14 quantum particles joined as a ladder with seven rungs: bounds from springs

14 distinguishable particles of mass 1, except that numbers 3, 5, 10 and 12 have mass 2, move in the two-dimensional continuum at zero total momentum. They are bonded along 1–2, 1–8, 2–3, 2–9, 3–4, 3–10, 4–5, 4–11, 5–6, 5–12, 6–7, 6–13, 7–14, 8–9, 9–10, 10–11, 11–12, 12–13, 13–14, and H = Σpᵢ²/2mᵢ + Σ_bonds v(r), with ħ = 1. Bound the ground-state energy E for v = −1/r and v = r.

Bounds are rounded outwards (lower ones down, upper ones up), and the constants in their formulas in the safe direction. Percentages come from the printed numbers.

If the kinetic energy is at least Σap², with each p conjugate to its bond, then E is at least the sum of the lowest levels e(a) of ap² + v. The naive split divides each particle's 1/2m equally among its bonds. Any springs kr²/2 on the bonds give a split that wastes nothing: if their ground state has ⟨r²⟩ = D on a bond, then a = kD²/2 and p = Σₗ⟨rₗ·r⟩pₗ/⟨r²⟩ (optimized Hall–Post). In the tables D, a and e are rounded down in turn, and sums count each bond of a row. For k = 1 the normal modes' z = ω² are 0.177, 0.634, 1, 1.37, 1.68, 2.37, 2.49, 2.57, 2.82, 3, 4.30, 4.75, 4.84, so Σω = ΣD ≈ 19.27.
bonds | naive a | D | a
1–2, 6–7, 8–9, 13–14 | 1/4 + 1/6 = 5/12 | 1.15495 | 0.66695
1–8, 7–14 | 1/4 + 1/4 = 1/2 | 1.19708 | 0.71650
2–3, 5–6, 9–10, 12–13 | 1/6 + 1/12 = 1/4 | 0.95556 | 0.45654
2–9, 6–13 | 1/6 + 1/6 = 1/3 | 1.05751 | 0.55916
3–4, 4–5, 10–11, 11–12 | 1/12 + 1/6 = 1/4 | 0.94210 | 0.44377
3–10, 5–12 | 1/12 + 1/12 = 1/6 | 0.75031 | 0.28148
4–11 | 1/6 + 1/6 = 1/3 | 1.04770 | 0.54883

For v = −1/r, scaling gives e(a) = −1/a. The best springs obey k ∝ 1/D^(3/2), solved by iteration (0.2 s) and rounded.
bond | naive e | e at k = 1 | tuned k | D | a | e
1–2 (×4) | −2.400 | −1.500 | 0.2 | 2.4967 | 0.6233 | −1.605
1–8 (×2) | −2.000 | −1.396 | 0.17 | 2.7952 | 0.6641 | −1.506
2–3 (×4) | −4.000 | −2.191 | 0.45 | 1.4551 | 0.4763 | −2.100
2–9 (×2) | −3.000 | −1.789 | 0.31 | 1.8516 | 0.5314 | −1.882
3–4 (×4) | −4.000 | −2.254 | 0.56 | 1.2542 | 0.4404 | −2.271
3–10 (×2) | −6.000 | −3.553 | 1 | 0.8518 | 0.3627 | −2.758
4–11 | −3.000 | −1.823 | 0.44 | 1.4736 | 0.4777 | −2.094
Summing over bonds gives E ≥ −66.600 (naive), −39.079 (k = 1) and −38.290 (tuned k). Parabolas α + 2.6 kr²/2 that touch v lie above it, so envelope theory gives Σα + Σω ≤ −28.718 + 11.877 × √2.6, and E ≤ −9.566. A Gaussian with variances sD has ⟨H⟩ ≤ 2.9692/s − 18.894/√s, so E ≤ −30.057 at s = 0.0988. Write it as exp(−ρ²/4s). Any function of this hyperradius ρ sees at most −0.45680∇² − 93.530/ρ in 26 dimensions, the operator that reproduces those terms, so E ≤ −30.640.
Thus −38.290 ≤ E ≤ −30.640. Relative to the best upper bound, the three splits fall short by 117%, 28% and 25%, and the envelope misses by 69%. Tuning the springs closes 9% of the gap left at k = 1.

For v = r, scaling gives e(a) ≥ 1.73721 a^(1/3). The best springs obey k ∝ 1/√D, solved by iteration (0.2 s) and rounded.
bond | naive e | e at k = 1 | tuned k | D | a | e
1–2 (×4) | 1.297 | 1.51780 | 0.77 | 1.31055 | 0.66125 | 1.51347
1–8 (×2) | 1.378 | 1.55450 | 0.75 | 1.37471 | 0.70868 | 1.54882
2–3 (×4) | 1.094 | 1.33765 | 0.87 | 1.02820 | 0.45987 | 1.34090
2–9 (×2) | 1.204 | 1.43119 | 0.81 | 1.16980 | 0.55421 | 1.42695
3–4 (×4) | 1.094 | 1.32506 | 0.88 | 1.00325 | 0.44286 | 1.32416
3–10 (×2) | 0.956 | 1.13850 | 1 | 0.77306 | 0.29881 | 1.16140
4–11 | 1.204 | 1.42232 | 0.83 | 1.13210 | 0.53188 | 1.40752
Summing over bonds gives E ≥ 22.220 (naive), 26.39274 (k = 1) and 26.39598 (tuned k). Parabolas α + 1.18 kr²/2 that touch v lie above it, so envelope theory gives Σα + Σω ≤ 9.610 + 17.590 × √1.18, and E ≤ 28.718. A Gaussian with variances sD has ⟨H⟩ ≤ 4.3973/s + 25.032 √s, so E ≤ 26.495 at s = 0.498. Functions of its hyperradius see at most −0.67651∇² + 4.9566 ρ in 26 dimensions, so E ≤ 26.484.
Thus 26.39598 ≤ E ≤ 26.484. Relative to the best upper bound, the three splits fall short by 16%, 0.34% and 0.33%, and the envelope misses by 8.4%. Tuning the springs closes 4% of the gap left at k = 1.